The Ising ferromagnet in a field on a three-dimensional net with coordination 7, from its Lee–Yang zeros

The infinite net has sites A and B in each cell (r₁,r₂,r₃). The bonds are A–A(0,0,1), A–B, A–B(1,0,0), A–B(0,1,0), A–B(0,0,−1), A–B(1,1,0), B–B(0,0,1) and their translates, where a bare letter means cell 0. Relative to all spins up, each bond of unlike spins has weight u = e^(−2βJ) = 3/4, and each down spin z = e^(−2βh) = 1/3. Bound p = lim (ln Z)/N per site.

Bounds, including that on the zeros' angle, are rounded outwards (lower ones down, upper ones up). Gaps come from the printed numbers.

By Lee and Yang all zeros lie at z = e^(iθ), so p is the mean of g(x) = ½ ln(4/9 + (1/3)x) over x = 2 − 2cos θ in [0, 4], and g's derivatives alternate in sign. The cluster expansion p = Σ bₖzᵏ gives cₖ = ⟨cos kθ⟩ = −k bₖ, and then ⟨x⟩ = 2 − 2c₁, ⟨x²⟩ = 6 − 8c₁ + 2c₂, and so on.

A cell has two sites of coordination 7, seven bonds, two triangles and seven four-rings. Expanding the density of down spins on Weitz's tree of self-avoiding walks gives:
b₁ = u⁷, so c₁ ≈ −0.1335
b₂ = (7/2)u¹² − 4u¹⁴, so c₂ ≈ −0.07919
b₃ = u¹⁵ + 18u¹⁷ − 46u¹⁹ + (82/3)u²¹, so c₃ ≈ −0.05753
b₄ = u¹⁸ + (27/2)u²⁰ + 91u²² − (1799/4)u²⁴ + 578u²⁶ − 234u²⁸, so c₄ ≈ −0.04575
b₅ = u²¹ + 19u²³ + 126u²⁵ + 302u²⁷ − 3905u²⁹ + 8554u³¹ − 7366u³³ + (11346/5)u³⁵, so c₅ ≈ −0.03774
b₆ = u²⁴ + (59/2)u²⁶ + 242u²⁸ + 770u³⁰ − (2067/2)u³² − 29072u³⁴ + (628831/6)u³⁶ − 147580u³⁸ + (191317/2)u⁴⁰ − (142925/6)u⁴², so c₆ ≈ −0.03202

For k = 0, 1, …, the moments mₖ = ⟨xᵏ⟩ begin 1, 18571/8192, then about 6.90949, 23.1693, 81.3445, 293.396. The means of (4 − x)xᵏ begin 14197/8192, then about 2.15838, 4.46867, 11.3326, 31.9823. These means, and the rules and series below, use the unrounded cₖ.

A Gauss, Radau or Lobatto rule replaces the spectrum by a few weighted nodes with the same moments up to order K, fixing none, one or both ends of x's range as nodes. The others are the roots of a polynomial that is orthogonal under the weight which vanishes at those ends. The rule integrates a Hermite interpolant of g, whose remainder has one sign, so rules with a node at 0 give lower bounds and the others upper bounds.
K = 1: Lobatto gives 0.4333 g(0) + 0.5667 g(4) ≈ −0.176 + 0.163, so p ≥ −0.013.
   Gauss gives g(2.267), so p ≤ 0.092.
K = 2: Radau gives 0.2562 g(0) + 0.74378 g(3.0479) ≈ −0.1039 + 0.1408, so p ≥ 0.036.
   Radau gives 0.6291 g(1.245) + 0.3709 g(4) ≈ −0.0476 + 0.1067, so p ≤ 0.060.
K = 3: Lobatto gives 0.172632 g(0) + 0.540264 g(2.0704) + 0.287104 g(4) ≈ −0.0700 + 0.0341 + 0.0826, so p ≥ 0.0467.
   Gauss, from the roots of x² − 4.23968x + 2.70173, gives 0.44505 g(0.78119) + 0.55495 g(3.4585) ≈ −0.077835 + 0.129942, so p ≤ 0.0522.
K = 4: Radau, from the roots of x² − 5.0841x + 5.2756, gives 0.1250 g(0) + 0.41791 g(1.4528) + 0.4571 g(3.631) ≈ −0.0507 − 0.0155 + 0.1151, so p ≥ 0.0489.
   Radau, from the roots of x² − 3.2390x + 1.4555, gives 0.33706 g(0.5391) + 0.43576 g(2.700) + 0.2272 g(4) ≈ −0.0794 + 0.0645 + 0.0654, so p ≤ 0.0505.

Gaps are relative to the last row's midpoint, p ≈ 0.0498.
K | p ≥ | p ≤ | gap/p
5 | 0.04956 | 0.04996 | 0.80%
6 | 0.04972 | 0.04984 | 0.24%
7 | 0.049768 | 0.049801 | 0.066%
These rules and 7 exact moments took 2 s. Up to K = 1 the lower rules don't beat the trivial p ≥ 0. The cluster expansion begins with about 0.044495 + 0.0043995 + 0.00071027 + 0.00014121 ≈ 0.04975. Over a range of z, until the bounds grow wide, K = 7 gives:
z | p ≥ | p ≤
1/10 | 0.013764 | 0.013765
1/4 | 0.036197 | 0.036201
1/3 | 0.049768 | 0.049801
1/2 | 0.07969 | 0.08043
3/4 | 0.127 | 0.144

The magnetization is M = ⟨(8/9)/(4/9 + (1/3)x)⟩. That function's derivatives have the opposite signs, so the K = 7 rules swap sides and give 0.88737 ≤ M ≤ 0.88787. The lowest node of the upper rule for p, x = 0.2475, proves that zeros come within 0.503 radians of z = 1.